Classical spins with off-diagonal terms on the sodalite net, with J₁, Γ₁ and J₃

The infinite sodalite net has sites (2,1,0), (1,2,0), (2,0,1), (0,2,1), (1,0,2), (0,1,2), repeated with periods (2,2,2), (2,−2,2) and (−2,2,2), with metric R² = x² + y² + z². Each site has a classical unit vector S in three dimensions, and each pair of class 1 has the energy J₁ S·S′ − Γ₁ n_αn_β(S_αS′_β + S_βS′_α) and each pair of class 3 has the energy J₃ S·S′. For the separation (x, y, z) from S to S′, n is the shortest integer vector along it, and α, β are the axes on which n is not zero.

class | R² | example | pairs per site
1 | 2 | (2,1,0) to (1,2,0) | 2
3 | 6 | (1,2,0) to (2,0,1) | 4

Bound the ground-state energy per site, E₀, for (J₁, Γ₁, J₃) = (1, 2, 1), (−1, −6, −2), (−1, 1, 1) and (6, −1, 1).

Decimal bounds are rounded outwards (lower ones down, upper ones up). Gaps come from the printed bounds.

The Luttinger–Tisza method relaxes |S| = 1 on every site to ⟨|S|²⟩ = 1 on average. The energy is then a quadratic form in Fourier modes, so E₀ ≥ min λ(k), where λ is the lowest eigenvalue of Λ = ½ Σ M e^(ik·r), summed over the separations r from one sublattice to another, with M the matrix of a bond S·MS′. Here k·r = ux + vy + wz, and the sublattices are those of (0,1,2), (0,2,1), (1,0,2), (1,2,0), (2,0,1) and (2,1,0). The nonzero upper entries are
Λ(1x,2x) = Λ(1y,2y) = Λ(1z,2z) = Λ(5x,6x) = Λ(5y,6y) = Λ(5z,6z) = (1/2)J₁ e^(i(v−w)) + (1/2)J₃(e^(i(2u−v+w)) + e^(i(−2u−v+w)))
Λ(1x,3x) = Λ(1y,3y) = Λ(1z,3z) = Λ(4x,6x) = Λ(4y,6y) = Λ(4z,6z) = (1/2)J₁ e^(i(u−v)) + (1/2)J₃(e^(i(−u+v+2w)) + e^(i(−u+v−2w)))
Λ(1x,3y) = Λ(1y,3x) = Λ(4x,6y) = Λ(4y,6x) = (1/2)Γ₁ e^(i(u−v))
Λ(1x,4x) = Λ(1y,4y) = Λ(1z,4z) = Λ(3x,6x) = Λ(3y,6y) = Λ(3z,6z) = (1/2)J₁ e^(i(−u−v)) + (1/2)J₃(e^(i(u+v+2w)) + e^(i(u+v−2w)))
Λ(1x,4y) = Λ(1y,4x) = Λ(3x,6y) = Λ(3y,6x) = −(1/2)Γ₁ e^(i(−u−v))
Λ(1x,5x) = Λ(1y,5y) = Λ(1z,5z) = Λ(2x,6x) = Λ(2y,6y) = Λ(2z,6z) = (1/2)J₁ e^(i(v+w)) + (1/2)J₃(e^(i(2u−v−w)) + e^(i(−2u−v−w)))
Λ(1y,2z) = Λ(1z,2y) = Λ(5y,6z) = Λ(5z,6y) = (1/2)Γ₁ e^(i(v−w))
Λ(1y,5z) = Λ(1z,5y) = Λ(2y,6z) = Λ(2z,6y) = −(1/2)Γ₁ e^(i(v+w))
Λ(2x,3x) = Λ(2y,3y) = Λ(2z,3z) = Λ(4x,5x) = Λ(4y,5y) = Λ(4z,5z) = (1/2)J₁ e^(i(−u−w)) + (1/2)J₃(e^(i(u+2v+w)) + e^(i(u−2v+w)))
Λ(2x,3z) = Λ(2z,3x) = Λ(4x,5z) = Λ(4z,5x) = −(1/2)Γ₁ e^(i(−u−w))
Λ(2x,4x) = Λ(2y,4y) = Λ(2z,4z) = Λ(3x,5x) = Λ(3y,5y) = Λ(3z,5z) = (1/2)J₁ e^(i(u−w)) + (1/2)J₃(e^(i(−u+2v+w)) + e^(i(−u−2v+w)))
Λ(2x,4z) = Λ(2z,4x) = Λ(3x,5z) = Λ(3z,5x) = (1/2)Γ₁ e^(i(u−w))

Symmetric points of the zone, with some exact eigenvalues, are:
k₁ = (0°, 0°, 0°): −J₁ − 2J₃ (×6), −2Γ₁, −Γ₁ (×3), Γ₁ (×5), 2J₁ + 4J₃ (×3)
k₂ = (90°, 0°, 0°): J₁ − 2J₃ (×6), −Γ₁ (×5), Γ₁ (×3), 2Γ₁, 4J₃ − 2J₁ (×3)
k₃ = (45°, 45°, 0°): −Γ₁ − 2J₃, −2J₃, Γ₁ − 2J₃, −J₁, J₁, and 13 more
k₄ = (45°, 45°, 45°): −J₁ − Γ₁, J₁ + Γ₁, and 16 more

For (1, 2, 1), the largest singular value of M is 3 in class 1 and 1 in class 3, so term by term E₀ ≥ −2·3 − 4·1 = −10.
In floating point, λ = −4, −2, −4, −3 at the symmetric points. The least found is −4, at k₁ and k₃. A grid of N steps along each reciprocal period misses at most B(2π/N)²/8, where B sums bounds on Λ's second derivatives in those phases. With B = 39/8, the grids N = 8, 64, 8192 (refined only where needed, in interval arithmetic) each have the least λ = −4, and so prove E₀ ≥ −4.38, −4.0059, −4.0001, in 30 s.
Noncoplanar spins with periods (2,2,2), (2,−2,2), (−2,2,2), pointing along [0,−1,0] at (2,1,0); [1,0,0] at (1,2,0); [0,0,1] at (2,0,1); [0,0,−1] at (0,2,1); [−1,0,0] at (1,0,2); [0,1,0] at (0,1,2), have energies per site, coupling by coupling, of (0, −4, 0) and E = −4. So −4.0001 ≤ E₀ ≤ −4. Relative to the size of the upper bound, the gaps were 150% (terms) and 0.0025% (Luttinger–Tisza, all from the grid and rounding).

For (−1, −6, −2), the largest singular value of M is 7 in class 1 and 2 in class 3, so term by term E₀ ≥ −2·7 − 4·2 = −22.
Here λ = −10, −12, −10.1962, −7 at the symmetric points. The least found is −12, at k₂. With B = 81/8, the grids N = 8, 64, 8192 each have the least λ = −12, and so prove E₀ ≥ −12.79, −12.013, −12.0001, in 5 s.
Noncoplanar spins with periods (4,0,0), (0,4,0), (0,0,4), pointing along [0,−1,0] at (2,1,0), (0,1,2); [−1,0,0] at (1,2,0), (1,0,2); [0,0,−1] at (2,0,1), (0,2,1); [1,0,0] at (3,2,0), (3,0,2); [0,1,0] at (2,3,0), (0,3,2); [0,0,1] at (2,0,3), (0,2,3), have energies (0, −12, 0) and E = −12. So −12.0001 ≤ E₀ ≤ −12. The gaps were 83% (terms) and 0.00083% (Luttinger–Tisza, all from the grid and rounding).

For (−1, 1, 1), the largest singular value of M is 2 in class 1 and 1 in class 3, so term by term E₀ ≥ −2·2 − 4·1 = −8.
Here λ = −2, −3, −3, −1.7321 at the symmetric points. The least found is −3.0026, at k = (76.1°, 5.3°, 0°). With B = 9/2, the grids N = 8, 64 have the least λ = −3, −3.0026, and so prove E₀ ≥ −3.35, −3.0081, in 20 s.
Coplanar spins with periods (4,0,0), (0,4,0), (0,0,4), pointing along [0,−1,−1] at (2,1,0), (2,3,0); [1,0,−1] at (1,2,0), (3,2,0); [−1,−1,0] at (2,0,1), (2,0,3); [1,1,0] at (0,2,1), (0,2,3); [−1,0,1] at (1,0,2), (3,0,2); [0,1,1] at (0,1,2), (0,3,2), have energies (−1, 0, −2) and E = −3. So −3.0081 ≤ E₀ ≤ −3. The gaps were 167% (terms) and 0.27% (Luttinger–Tisza, mostly from the grid).

For (6, −1, 1), the largest singular value of M is 7 in class 1 and 1 in class 3, so term by term E₀ ≥ −2·7 − 4·1 = −18.
Here λ = −8, −8, −8, −6.5574 at the symmetric points. The least found is −8.0777, at k = (51.5°, 16.4°, 0°). With B = 105/16, the grids N = 8, 32 have the least λ = −8.0726, −8.0776, and so prove E₀ ≥ −8.58, −8.110, in 10 s. The eigenvector there would need |S|² = (1.03, 1.25, 0.72, 0.72, 1.25, 1.03) on the sublattices.
Noncoplanar spins, optimized in the 24-site cell with periods (0,4,0), (4,0,−4), (2,2,6) (directions not listed), have energies (−10.1569, −0.0966, 2.2335) and E ≤ −8.0200. So −8.110 ≤ E₀ ≤ −8.0200. The gaps were 124% (terms) and 1.1% (Luttinger–Tisza).